22 free fermions in a decomino

· A · · ·
B C D E ·
F G H I J

A to J are unit squares. Spinless fermions fill the lowest 22 levels λₙ of the continuum −∇² in their union, which has hard walls. Bound each level and the total energy. Which level is sin πx sin πy?

Bounds are rounded outwards (lower ones down, upper ones up). Gaps and percentages come from the printed bounds.

With area 10, the Li–Yau bound on the sum is 2π×22²/10 ≥ 304.1. Cutting the region into rectangles, and freeing each side that isn't entirely wall, lowers every level. A rectangle's levels are π² times the sum of (half-waves/length)² along x and y:

piece | size | hard on | levels/π²
A | 1×1 | left, right, top | 1 + (1/2)² = 5/4; too high: 1 + (3/2)² = 13/4
BCFG | 2×2 | left, bottom | (1/4)² + (1/4)² = 1/8; (1/4)² + (3/4)² = 5/8; (3/4)² + (1/4)² = 5/8; (3/4)² + (3/4)² = 9/8; (1/4)² + (5/4)² = 13/8; (5/4)² + (1/4)² = 13/8; (3/4)² + (5/4)² = 17/8; (5/4)² + (3/4)² = 17/8; (1/4)² + (7/4)² = 25/8; (5/4)² + (5/4)² = 25/8; (7/4)² + (1/4)² = 25/8; too high: (3/4)² + (7/4)² = 29/8
DEHI | 2×2 | bottom, top | 0 + (1/2)² = 1/4; (1/2)² + (1/2)² = 1/2; 0 + 1 = 1; (1/2)² + 1 = 5/4; 1 + (1/2)² = 5/4; 1 + 1 = 2; 0 + (3/2)² = 9/4; (1/2)² + (3/2)² = 5/2; (3/2)² + (1/2)² = 5/2; too high: 1 + (3/2)² = 13/4
J | 1×1 | right, bottom, top | (1/2)² + 1 = 5/4; too high: (3/2)² + 1 = 13/4

Hard partitions raise every level:

piece | size | levels/π²
A, J | 1×1 | 1 + 1 = 2; too high: 1 + 2² = 5
BCDEFGHI | 4×2 | (1/4)² + (1/2)² = 5/16; (1/2)² + (1/2)² = 1/2; (3/4)² + (1/2)² = 13/16; (1/4)² + 1 = 17/16; (1/2)² + 1 = 5/4; 1 + (1/2)² = 5/4; (3/4)² + 1 = 25/16; (5/4)² + (1/2)² = 29/16; 1 + 1 = 2; (1/4)² + (3/2)² = 37/16; (1/2)² + (3/2)² = 5/2; (3/2)² + (1/2)² = 5/2; (5/4)² + 1 = 41/16; (3/4)² + (3/2)² = 45/16; 1 + (3/2)² = 13/4; (3/2)² + 1 = 13/4; (7/4)² + (1/2)² = 53/16; (5/4)² + (3/2)² = 61/16; (1/4)² + 2² = 65/16; (7/4)² + 1 = 65/16; too high: (1/2)² + 2² = 17/4

Crouzeix–Raviart levels μₙ on triangles of diameter at most h give 1/λₙ ≤ 1/μₙ + (0.1893h)² (Liu). This proves λ₂₉ ≥ 45, which lets the Lehmann–Goerisch method turn 28 piecewise polynomial Ritz functions into lower bounds. Level by level, there are four lower bounds and two upper ones:

n | ≥ cut | ≥ enclosing 5×3 box | ≥ Liu | ≥ Lehmann | ≤ Ritz | ≤ partitioned
1 | 1.23 | 1.49 | 2.86 | 2.8723 | 2.8724 | 3.09
2 | 2.46 | 2.67 | 4.67 | 4.6935 | 4.6936 | 4.94
3 | 4.93 | 4.64 | 7.57 | 7.6096 | 7.6097 | 8.02
4 | 6.16 | 4.78 | 9.02 | 9.1018 | 9.1020 | 10.49
5 | 6.16 | 5.96 | 10.66 | 10.7323 | 10.7324 | 12.34
6 | 9.86 | 7.41 | 12.09 | 12.1605 | 12.1606 | 12.34
7 | 11.10 | 7.93 | 13.65 | 13.7412 | 13.7413 | 15.43
8 | 12.33 | 10.26 | 14.49 | 14.5958 | 14.5959 | 17.89
9 | 12.33 | 10.70 | 16.02 | 16.1324 | 16.1326 | 19.74
10 | 12.33 | 10.96 | 17.86 | 18.0116 | 18.0117 | 19.74
11 | 12.33 | 11.44 | 19.60 | 19.7392 | 19.7393 | 19.74
12 | 16.03 | 13.42 | 21.75 | 21.9888 | 21.9889 | 22.83
13 | 16.03 | 14.25 | 23.23 | 23.4925 | 23.4927 | 24.68
14 | 19.73 | 15.30 | 23.83 | 24.1051 | 24.1052 | 24.68
15 | 20.97 | 16.18 | 24.59 | 24.8474 | 24.8476 | 25.30
16 | 20.97 | 17.94 | 26.73 | 27.0684 | 27.0687 | 27.76
17 | 22.20 | 18.59 | 28.41 | 28.7359 | 28.7363 | 32.08
18 | 24.67 | 19.12 | 29.93 | 30.3215 | 30.3221 | 32.08
19 | 24.67 | 19.73 | 31.64 | 32.0984 | 32.0992 | 32.70
20 | 30.84 | 20.44 | 32.96 | 33.4227 | 33.4237 | 37.63
21 | 30.84 | 21.09 | 35.15 | 35.6862 | 35.6880 | 40.10
22 | 30.84 | 23.73 | 35.98 | 36.5618 | 36.5646 | 40.10

Below, bracketing sums the cut and partitioned columns, and the finer Liu row and the last row sum theirs. The other rows are separate runs. Rows with a polynomial degree use Lehmann–Goerisch and Ritz, on meshes that are plain or graded towards the re-entrant corners. Liu's totals are compared with the last upper bound.

method | size | total ≥ | total ≤ | gap/upper | time
bracketing | 4 and 3 pieces | 349 | 484 | 28% | –
Liu, h = 0.35 | 448 edges | 383.1 | – | 14% | 70 ms
Liu, h = 0.088 | 7552 edges | 442.6 | – | 1.1% | 1.0 s
degree 2 | 129 functions | no bound, as Ritz value 28 is 49.11 | 475.0 | – | 10 ms
degree 3 | 313 functions | 422 | 450 | 6.2% | 40 ms
degree 3, graded | 619 functions | 432 | 449 | 3.8% | 60 ms
degree 5, graded | 2661 functions | 447.7189 | 447.7285 | 0.0021% | 0.2 s

The function sin πx sin πy vanishes on every grid line, so 2π² = 19.739… is an exact level. Only the enclosure of λ₁₁ contains it, so it is that level, and simple. It has 10 nodal domains, where Courant's theorem allows 11.